Casimir inequalities for a spin-(1, ½, 1) Heisenberg strip with three sites, one triangle and one square per cell

Each cell n ∈ ℤ has spins aₙ, bₙ and cₙ of lengths 1, ½ and 1 (ħ = 1), and

H = Σₙ [aₙ·bₙ + bₙ·cₙ + aₙ·cₙ + bₙ·aₙ₊₁ + cₙ·bₙ₊₁].

Bound the ground-state energy per cell, e, in exact rationals by adding angular momenta.

Bounds and percentage ranges are rounded outwards (lower ends down, upper ends up), but a fraction's decimal after ≈ is rounded to the nearest. The gap and percentages come from the printed bounds.

Averaged over n, let x = ⟨aₙ·bₙ + bₙ·cₙ⟩/2, y = ⟨aₙ·cₙ⟩ and z = ⟨bₙ·aₙ₊₁ + cₙ·bₙ₊₁⟩/2, so that e = 2x + y + 2z. A block here is two groups of spins, with one coupling inside each and one between them. The pairs in a group of total length A add up to [A(A + 1) − Σs(s + 1)]/2, and groups of lengths A ≥ B have a scalar product in [−B(A + 1), AB]. A block's lowest level, averaged over its images under the lattice's symmetries, is a linear inequality on the means, and a linear program combines these.

Single bonds give x ≥ −1, y ≥ −2 and z ≥ −1, so e ≥ −2 − 2 − 2 = −6.

Blocks of three spins:
- (a₁ + b₁ + c₁)² ≥ 3/4 (spin ½ or more) puts its three pairs' sum at or above (3/4 − 2×2 − 3/4)/2, so 2x + y ≥ −2 (the last optimum had −4).
- b₂·(c₁ + a₃) ≥ −½×(2 + 1), so z ≥ −3/4 (was −1).
Then e = (2x + y) + 2z ≥ −2 − 3/2 = −7/2 = −3.5. An optimal point is x = −1/8, y = −7/4, z = −3/4. Such blocks of four, five or six gain nothing in x, y and z alone.

Bring in the uncoupled p = ⟨cₙ·aₙ₊₁⟩, q = ⟨aₙ·aₙ₊₁ + cₙ·cₙ₊₁⟩/2 and r = ⟨cₙ·aₙ₊₂⟩, which must cancel in the end:
- With c₁ + a₂ + c₂ + a₃ of length 0, 1, 2, 3 or 4, 6 b₂·(c₁ + a₂ + c₂ + a₃) + c₁·a₂ + c₁·c₂ + c₁·a₃ + a₂·c₂ + a₂·a₃ + c₂·a₃ is at least −4, −9, −10, −10 or −9, so 12x + y + 12z + 2p + 2q + r ≥ −10.
- c₁·(a₁ + b₂) ≥ −1×(3/2 + 1), so y + z ≥ −5/2.
- With a₁ + c₁ of length 0, 1 or 2, −a₂·(a₁ + c₁) + a₁·c₁ is at least 0 − 2 = −2, −1 − 1 = −2 or −2 + 1 = −1, so y − p − q ≥ −2.
- c₁·a₃ ≤ 1×1, so r ≤ 1.
Then e = (1/5)(2x + y) + (2/15)(12x + y + 12z + 2p + 2q + r) + (2/5)(y + z) + (4/15)(y − p − q) − (2/15)r ≥ −2/5 − 4/3 − 1 − 8/15 − 2/15 = −17/5 = −3.4. An optimal point is x = −1/10, y = −9/5, z = −7/10, p = 2/5, q = −1/5, r = 1.

Bring in the uncoupled t = ⟨aₙ·bₙ₊₁ + bₙ·cₙ₊₁⟩/2, which must cancel in the end:
- With a₂ + c₂ of length 0, 1 or 2, 2 (a₂ + c₂)·(b₁ + b₂ + b₃) + 5 a₂·c₂ is at least 0 − 10 = −10, −5 − 5 = −10 or −9 + 5 = −4, so 4x + 5y + 4z + 4t ≥ −10.
- a₁·b₂ ≤ ½×1, so t ≤ 1/2.
Then e = (1/8)(12x + y + 12z + 2p + 2q + r) + (1/8)(4x + 5y + 4z + 4t) + (1/4)(y − p − q) − (1/8)r − (1/2)t ≥ −5/4 − 5/4 − 1/2 − 1/8 − 1/4 = −27/8 = −3.375. An optimal point is x = −1/16, y = −7/4, z = −3/4, p = −1/6, q = 5/12, r = 1, t = 1/2.

All two-group blocks of up to six among seven consecutive spins (ordered a₁, b₁, c₁, a₂, …), with 12 unknowns, stay at −27/8. The uncoupled p, q, r and t were picked with hindsight, by trying subsets of the means in this program's certificate.

From above, take products of blocks in which two groups at full length are coupled to their least total spin. The projection theorem gives the moments, and a bond between blocks has their product. Periods of 1, 2 and 3 cells were searched.
- Single spins, repeated every three cells: point a₁, b₁, b₂, c₂, c₃ up and c₁, a₂, a₃, b₃ down. Then x = (3×1/2 − 3×1/2)/6 = 0, y = −1 and z = (−5×1/2 + 1/2)/6 = −1/3, so e ≤ −5/3 ≈ −1.6667.
- Pairs, repeated every three cells: couple a₁ with c₁ to a singlet, so that ⟨a₁·c₁⟩ = −2; likewise a₃ with c₃; couple a₂ with b₂ to total spin ½, pointing down, so that ⟨a₂·b₂⟩ = −1, ⟨aᶻ₂⟩ = −2/3 and ⟨bᶻ₂⟩ = 1/6; likewise c₂ with b₃, pointing up; point b₁ up. Then x = (4×0 − 1 + 1/9)/6 = −4/27, y = (−2×2 − 4/9)/3 = −40/27 and z = (−1/3 + 4×0 − 1)/6 = −2/9, so e ≤ −20/9 ≈ −2.2222.
- Up to five spins, repeated every three cells: couple a₁ with c₁ to a singlet, so that ⟨a₁·c₁⟩ = −2; couple b₁ + c₂ (spin 3/2) with a₂ + b₃ (spin 3/2) to a singlet, so that, for example, ⟨b₁·b₃⟩ = −5/12, ⟨a₂·c₂⟩ = −5/3 and ⟨b₁·a₂⟩ = −5/6; couple b₂ + c₃ (spin 3/2) with a₃ to total spin ½, pointing up, so that ⟨b₂·a₃⟩ = −5/6, ⟨a₃·c₃⟩ = −5/3, ⟨bᶻ₂⟩ = 5/18, ⟨cᶻ₃⟩ = 5/9 and ⟨aᶻ₃⟩ = −1/3. Then x = 0, y = (−2 − 2×5/3)/3 = −16/9 and z = (−3×5/6 + 3×0)/6 = −5/12, so e ≤ −47/18 ≈ −2.6111.

Numerically, weighted clusters of 9 spins certify e ≥ −3.196 (0.4 s for the best cluster tried), and a matrix-product state of bond dimension 32 certifies e ≤ −3.075 (2 s). The gap between the rational bounds −27/8 and −47/18 is 0.764, about 25% of |e| ≈ 3.075. By the numerical bounds, the rational lower bound's own error is 23 to 40% of that gap.

The matrix-product state has x = −0.102, y = −1.574, z = −0.649, p = 0.154, q = 0.047, r = 0.599 and t = 0.369 (uncertified). Its excess over −27/8, which includes its own error, is the sum of each inequality's slack times its multiplier:

inequality | slack | multiplier | product
12x + y + 12z + 2p + 2q + r ≥ −10 | 0.415 | 1/8 | 0.052
4x + 5y + 4z + 4t ≥ −10 | 0.602 | 1/8 | 0.075
y − p − q ≥ −2 | 0.225 | 1/4 | 0.056
r ≤ 1 | 0.401 | 1/8 | 0.050
t ≤ 1/2 | 0.131 | 1/2 | 0.066

These products, from the rounded means, add up to 0.299.